Bounds from concavity in the t–J–V model on the stub chain at n = 5/6

Spin-½ electrons move on an infinite one-dimensional lattice with sites A, B and C in each cell, and the operators c are projected so that no site is doubly occupied. Each cell's bonds, with the far end's cell offset in brackets, are of two types:
  α (backbone): A–B, B–A(1)
  β (stubs): A–C
Coordination numbers are 3 for A, 2 for B, and 1 for C.

  H = Σ_bonds [−t T_ij + V n_i n_j + J(S_i·S_j − (1/4) n_i n_j)],

with T_ij = Σ_σ (c†_iσ c_jσ + h.c.), n_i = n_i↑ + n_i↓ and S_i the spin at i. Here t = 1, V = 0.5 and J = 2. There are n = 5/6 electrons per site, or 5/2 per cell, and e is the ground-state energy per site. What do energy bounds at other values of J prove about w = ⟨∂H/∂J⟩ per site, in any ground state at J = 2?

Bounds on e and w are rounded outwards (lower ones down, upper ones up). Gaps come from the printed numbers.

Here w = (2/3)⟨S_i·S_j on α bonds⟩ + (1/3)⟨S_i·S_j on β bonds⟩ − (1/6)⟨n_i n_j on α bonds⟩ − (1/12)⟨n_i n_j on β bonds⟩, averaged over equivalent terms. The ground state at J = 2 is a trial state at any other J, so e(J) ≤ e(2) + (J − 2)w. A lower bound at a larger J therefore limits w from below, and one at a smaller J from above.

Lower bounds come from Anderson's argument. In a symmetry-averaged state equivalent terms have equal means, so one cell of H − μ Σ n_i has the same mean as any cluster operator h with the same total coefficient for each type of term. That mean is at least the lowest level of h over all particle numbers. The coefficients are optimized on the sites A0 B0 A1 B1 C1, and then on B0 A1 B1 C1 A2 B2 C2 A3 B3 C3, there with T_ij and S_i·S_j allowed on further pairs, in 8 s a point. Sites are named by position, so B1 is site B of cell 1. Upper bounds are from matrix-product states of bond dimension up to 56. The gap between the two is given relative to the energy that the upper bound gains over uncorrelated sites, filled at random.

At J = 2, with sites numbered from 1 as listed, the coefficients on five sites, at μ = 0.27, round to
  h = −0.04 T_12 − 1.04 T_23 − 0.92 T_34 − T_35 + 0.15 S_1·S_2 + 1.99 S_2·S_3 + 1.86 S_3·S_4 + 2 S_3·S_5 + 0.02 n_1 − 0.29 n_3 − 0.12 n_2 − 0.15 n_4 − 0.27 n_5.
With 0, 1, 2, … electrons the lowest levels are about 0.00, −1.95, −3.279, −3.315, −3.316, −3.315. The proved minimum gives e ≥ [−3.3158 + 0.27 × 2.5]/3 ≥ −0.8803. A separate certificate, not shown, has less rounded coefficients, and its own minimum over all particle numbers gives −0.8800.

At J = 4, the coefficients on five sites, at μ = −1.28, round to
  h = −0.32 T_12 − 0.98 T_23 − 0.7 T_34 − T_35 + 0.05 S_1·S_2 + 3.99 S_2·S_3 + 3.96 S_3·S_4 + 4 S_3·S_5 − 0.55 n_1 n_2 − 0.22 n_2 n_3 − 0.23 n_3 n_4 − 0.5 n_3 n_5 + 0.45 n_1 + 0.83 n_3 + 0.66 n_2 + 0.62 n_4 + 1.28 n_5.
The levels are about 0.00, −0.75, −2.47, −2.659, −2.665, −2.660. The proved minimum gives e ≥ [−2.6651 − 1.28 × 2.5]/3 ≥ −1.9551. A separate certificate with less rounded coefficients gives −1.9543.

The table's other lower bounds, including all those on 10 sites, come from separate certificates that are not shown. Unless stated otherwise, what follows uses the better lower bound in each row.
J | lower bound, 5 sites | lower bound, 10 sites | upper bound | uncorrelated sites | gap
0 | −0.0771 | −0.0521 | – | – | –
0.5 | −0.2578 | −0.2344 | – | – | –
1 | −0.4541 | −0.4299 | −0.4230 | 0.1736 | 1.2%
1.5 | −0.6613 | −0.6348 | – | – | –
2 | −0.8800 | −0.8502 | −0.8432 | 0 | 0.83%
3 | −1.3947 | −1.3435 | – | – | –
4 | −1.9543 | −1.8736 | −1.8590 | −0.3472 | 0.97%
6 | −3.1052 | −2.9760 | – | – | –
8 | −4.2656 | −4.0915 | – | – | –

The chords from J = 2 are:
  to 0: w ≤ (−0.8432 + 0.0521)/2 ≤ −0.395
  to 0.5: w ≤ (−0.8432 + 0.2344)/1.5 ≤ −0.405
  to 1: w ≤ (−0.8432 + 0.4299) ≤ −0.413
  to 1.5: w ≤ (−0.8432 + 0.6348)/0.5 ≤ −0.416
  to 3: w ≥ (−1.3435 + 0.8432) ≥ −0.501
  to 4: w ≥ (−1.8736 + 0.8432)/2 ≥ −0.516
  to 6: w ≥ (−2.9760 + 0.8432)/4 ≥ −0.534
  to 8: w ≥ (−4.0915 + 0.8432)/6 ≥ −0.542
So −0.501 ≤ w ≤ −0.416, from J = 3 and 1.5. The trial state has −0.468 (uncertified). With five sites the range is −0.552 to −0.390.

At J = 1 the best chords go to 1.5 and 0.5: w ≥ (−0.6348 + 0.4230)/0.5 ≥ −0.424 and w ≤ (−0.4230 + 0.2344)/0.5 ≤ −0.377, against −0.400 in the trial state.
At J = 4 the best chords go to 8 and 3: w ≥ (−4.0915 + 1.8590)/4 ≥ −0.559 and w ≤ (−1.8590 + 1.3435) ≤ −0.515, against −0.540 in the trial state.
Thus w falls by at least 0.091 from J = 1 to 4. Concavity also fills in the table: e(2.5) is at least the average of −0.8502 and −1.3435, so at least −1.0969, and at most −0.8432 + 0.5 × (−0.416) ≤ −1.0512.